Bounds on the magnetization curve of the spin-1/2 Heisenberg antiferromagnet on a partly bond-decorated prismatic pentagonal lattice, J = (1, 3/4, 1)

Spins 1/2 sit on the infinite prismatic pentagonal lattice with an extra site on each bond of one kind. Its 2D cell has four sites (A, B1, B2, C), and B2(−1,0) is B2 shifted by (−1,0) cells. Each cell's six bonds form three symmetry classes:
class 1, J₁ = 1: B1–B2, B1–B2(−1,0) (original bonds, making chains)
class 2, J₂ = 3/4: A–B1, A–B2(0,−1) (original bonds, making three-site paths)
class 3, J₃ = 1: A–C, A–C(1,0) (making chains)
H = Σ J Sᵢ·Sⱼ − h Σ Sᶻᵢ counts each bond once, with ħ = 1. Bound the ground-state energy per site e at every h ≥ 0, and the field h* at which all spins become polarized.

Decimal bounds and ranges are rounded outwards (lower ends down, upper ends up). Gaps and the trial energy's size come from the rounded bounds.

Let c₁, c₂, c₃ be the mean of ⟨S·S⟩ over each class, and m that of ⟨Sᶻ⟩, which by site letter is m = (1/4)m(A) + (1/2)m(B) + (1/4)m(C). Then e = (1/2)c₁ + (3/8)c₂ + (1/2)c₃ − hm. A piece with total spin T has Tᶻ ≤ T, so any rising line under its levels, plotted against T, is an operator inequality in Tᶻ. Averaged over the piece's symmetry copies, it holds for these means in any state. S₁, S₂, … are a piece's spins as listed, and a sum of spins shares its letter with its quantum number.

The bond B1–B2 has levels −3/4, 1/4 at T = 0, 1, so c₁ ≥ max[−3/4, 2m(B) − 3/4].
The bond A–B1 likewise gives c₂ ≥ max[−3/4, m(A) + m(B) − 3/4].
The bond A–C likewise gives c₃ ≥ max[−3/4, m(A) + m(C) − 3/4].
(a) On the four-arm star {A, B1, C, B2(0,−1), C(1,0)}, K = S₂+S₃+S₄+S₅ and T = S₁+K give S₁·K = (1/2)T(T+1) − (1/2)K(K+1) − 3/8. Its lowest level for each T is −1, −3/2, 1 at T = 1/2, 3/2, 5/2, and Tᶻ averages to m(A) + 2m(B) + 2m(C). So
  2c₂ + 2c₃ ≥ max[−3/2, (5/2)m(A) + 5m(B) + 5m(C) − 21/4].
(b) On the two-arm star {B1, B2, B2(−1,0)}, K = S₂+S₃ and T = S₁+K give S₁·K = (1/2)T(T+1) − (1/2)K(K+1) − 3/8. Its lowest level for each T is −1, 1/2 at T = 1/2, 3/2, and Tᶻ averages to 3m(B). So
  2c₁ ≥ max[−1, (9/2)m(B) − 7/4].
(c) The two-arm star {A, C, C(1,0)} has the levels of (b), and Tᶻ averages to m(A) + 2m(C). So
  2c₃ ≥ max[−1, (3/2)m(A) + 3m(C) − 7/4].

Minimizing e under these, with c₁ ≤ 1/4, c₂ ≤ 1/4, c₃ ≤ 1/4, |m(A)| ≤ 1/2, |m(B)| ≤ 1/2 and |m(C)| ≤ 1/2, gives a broken line:
h | optimal c₁, c₂, c₃ | optimal m(A), m(B), m(C) | e ≥
0 to 1/2 | −1/2, −1/4, −1/2 | 3/8, 1/8, −1/8 | −19/32 − (1/8)h
1/2 to 37/14 | −1/2, −19/40, −11/40 | 3/20, 1/8, 13/40 | −181/320 − (29/160)h
37/14 to 3 | 1/4, −1/4, −1/2 | 0, 1/2, 1/4 | −7/32 − (5/16)h
above 3 | 1/4, 1/4, 1/4 | 1/2, 1/2, 1/2 | 11/32 − (1/2)h
As e is concave in h, and its slope is at least −1/2, only the corners need proof, each by a positive combination of the inequalities:
  h = 0: e = (3/8)(c₂ + c₃) + (1/2)c₁ + (1/8)c₃ ≥ −9/32 − 1/4 − 1/16 = −19/32
  h = 1/2: e = (1/8)(c₁ − 2m(B)) + (1/8)(c₃ − m(A) − m(C)) + (3/8)(c₂ + c₃) + (3/8)c₁ ≥ −3/32 − 3/32 − 9/32 − 3/16 = −21/32
  h = 37/14: e = (1/2)(c₁ − 2m(B)) + (9/28)(c₂ − m(A) − m(B)) + (1/56)(c₃ − m(A) − m(C)) + (3/56)(c₂ + c₃) + (3/28)(4c₃ − 3m(A) − 6m(C)) ≥ −3/8 − 27/112 − 3/224 − 9/224 − 3/8 = −117/112
  h = 3: e = (1/2)(c₁ − 2m(B)) + (7/24)(c₂ − m(A) − m(B)) + (1/6)(c₃ − m(A) − m(C)) + (1/48)(4c₂ + 4c₃ − 5m(A) − 10m(B) − 10m(C)) + (1/16)(4c₃ − 3m(A) − 6m(C)) ≥ −3/8 − 7/32 − 1/8 − 7/32 − 7/32 = −37/32

Trial states give upper bounds. In the cone state the spins have azimuth 0° at A, 180° at B1, 0° at B2, 180° at C, advancing by 0° and 180° per cell along the axes, and one polar angle θ. So e ≤ −(11/32) sin²θ + (11/32) cos²θ − (1/2)h cos θ, which is least at cos θ = (4/11)h, up to 1.
State 1 has all spins up: c₁ = 1/4, c₂ = 1/4, c₃ = 1/4 and m = 1/2, so e ≤ 11/32 − (1/2)h.

The pieces are added one at a time below. Gaps are relative to 0.343, the size of the trial energy at h = 0. The last column is what the inequalities allow once e is at most the trial energy, before that is rounded.
h | e ≥ from bonds | with (a) | with (b) | with (c) | e ≤ | gap | m over its saturated value
0 | −1.032 | −0.750 | −0.625 | −0.594 | −0.343 (cone) | 73% | ≤ 0.54
0.5 | −1.032 | −0.750 | −0.657 | −0.657 | −0.366 (cone) | 85% | ≤ 0.64
1 | −1.032 | −0.829 | −0.758 | −0.747 | −0.434 (cone) | 91% | ≤ 0.73
1.5 | −1.032 | −0.907 | −0.860 | −0.838 | −0.548 (cone) | 85% | ≤ 0.82
2 | −1.032 | −0.985 | −0.961 | −0.929 | −0.707 (cone) | 65% | 0.11 to 0.90
2.5 | −1.157 | −1.063 | −1.063 | −1.019 | −0.911 (cone) | 31% | 0.25 to 0.98

Above h = 3 the lower bound equals the polarized state's energy, so h* ≤ 3. The cone is lower than that state up to h = 11/4. Small tilts εu, with u = 4, −3, 3, −2 on A, B1, B2, C and reversed with each step along the second axis, do better. As Σ(uᵢ − uⱼ)² is 72, 98 and 72 by class, they change a cell's energy by ε²/2 times hΣSᵢuᵢ² − ΣJSᵢSⱼ(uᵢ − uⱼ)² = 19h − 435/8, which is negative for h < 435/152. So 2.861 ≤ h* ≤ 3.000.